O(3) quantum rotors on the triangular lattice

Each site of the infinite triangular lattice has a unit vector n with 3 components, whose squared angular momentum L² has levels l(l + 1). A site has 6 neighbours.
H = ½ Σ L_i² − Σ_⟨ij⟩ n_i·n_j.
Bound the ground-state energy per site, e.

Bounds are rounded outwards (lower ones down, upper ones up). Gaps come from the printed bounds.

Write the coupling as −3n·γn, where the matrix γ has 1/6 on bonds. Then −1 ≤ γ ≤ 1, and dropping L² gives e ≥ −3. Next give each bond the share |γ_ij| of its ends' kinetic energy. Its ground state is rotation invariant, and there it is |γ_ij| times the pendulum L² − 6 cos θ, with cos θ = n_i·n_j, which is tridiagonal on the zonal harmonics C_l, since cos θ C_l = ((l + 1)C_(l+1) + l C_(l−1))/(2l + 1). Its off-diagonal entries are negative, so putting any positive numbers in place of the C_l bounds it by the least ratio of a row's value to its C_l. Successive ratios C_l/C_(l−1) = 0.51, 0.285, 0.177, 0.136, 1, 1, … give at least −3.062. The shares add up to ½ per site, so e ≥ −1.531.

Completing a square gives L_i² ≥ div F_i − F_i² for any tangent field F_i. For a matrix B = b(γ), let F_i be the part of (Bn)_i tangent to the sphere, and s = n_i·(Bn)_i. Then L_i² ≥ 2(B_ii − s) + s² − (Bn)_i², and s² − 2s ≥ −1. What is left of H is a quadratic form in unit vectors, which its extreme eigenvalue bounds, so
e ≥ tr b − 1/2 − ½ max(b² + 6γ),
with the trace taken per site and the maximum over −1 ≤ γ ≤ 1. Closed walks give tr γ² = 6/6² = 1/6, tr γ³ = 12/6³ = 1/18, tr γ⁴ = 90/6⁴, tr γ⁵ = 360/6⁵ and tr γ⁶ = 2040/6⁶, while tr γ = 0.
b = 2.04 − 1.47γ has tr b = 2.04 and b² + 6γ = 4.1616 + 0.0024γ + 2.1609γ² ≤ 6.325, so e ≥ −1.623.
b = 2.44 − 1.41γ − 0.84γ² has tr b = 2.3 and b² + 6γ = 5.9536 − 0.8808γ − 2.1111γ² + 2.3688γ³ + 0.7056γ⁴ ≤ 6.037, so e ≥ −1.219.
b = 2.45 − 1.27γ − 0.65γ² − 0.39γ³ has tr b = 2.32 and b² + 6γ = 6.0025 − 0.223γ − 1.5721γ² − 0.26γ³ + 1.4131γ⁴ + 0.507γ⁵ + 0.1521γ⁶ ≤ 6.02, so e ≥ −1.190.
The spherical model's b = √(6 − 6γ) has tr b ≥ 2.3704 by Gauss quadrature, so e ≥ −1.130, which is the spin-wave energy less 1/2.

From above, independent rotors with |ψ|² = exp(κ cos θ) have ⟨cos θ⟩ = m(κ) = coth κ − 1/κ and energy ¼κm − 3m². At κ = 4.3, m = 0.7678 and e ≤ −0.943. If |ψ|² is the distribution of the directions of correlated Gaussian vectors, the bound is only −0.652.

The table collects the lower bounds, by the degree of b. Gaps to −0.943 are relative to the best trial state's |e|, 0.943.
method | e ≥ | gap | seconds
single bonds | −1.531 | 62% | –
degree 1 | −1.623 | 72% | 0.006
degree 2 | −1.219 | 29% | 0.005
degree 3 | −1.190 | 26% | 0.01
degree 5 | −1.147 | 22% | 0.01
degree 8 | −1.134 | 20% | 0.08
square root | −1.130 | 20% | 0.1
So −1.130 ≤ e ≤ −0.943. Second-order perturbation theory gives −(3 × 1)/6 ≈ −0.500, above a trial state. Spin waves give −3 + 2.370 ≈ −0.63, above a trial state.

With N components, the coupling scaled as N(N − 1), and the better lower bound's gap relative to the size of the upper bound:
N | factor | e ≥ (bonds) | e ≥ (square root) | e ≤ | state | gap
2 | 1/3 | −0.536 | −0.441 | −0.352 | product | 25%
5 | 10/3 | −4.93 | −3.35 | −2.86 | product | 17%
9 | 12 | −17.32 | −11.16 | −9.69 | product | 15%
16 | 40 | −57.00 | −35.69 | −32.41 | Gaussian | 10%
32 | 496/3 | −233.67 | −143.70 | −136.98 | Gaussian | 4.9%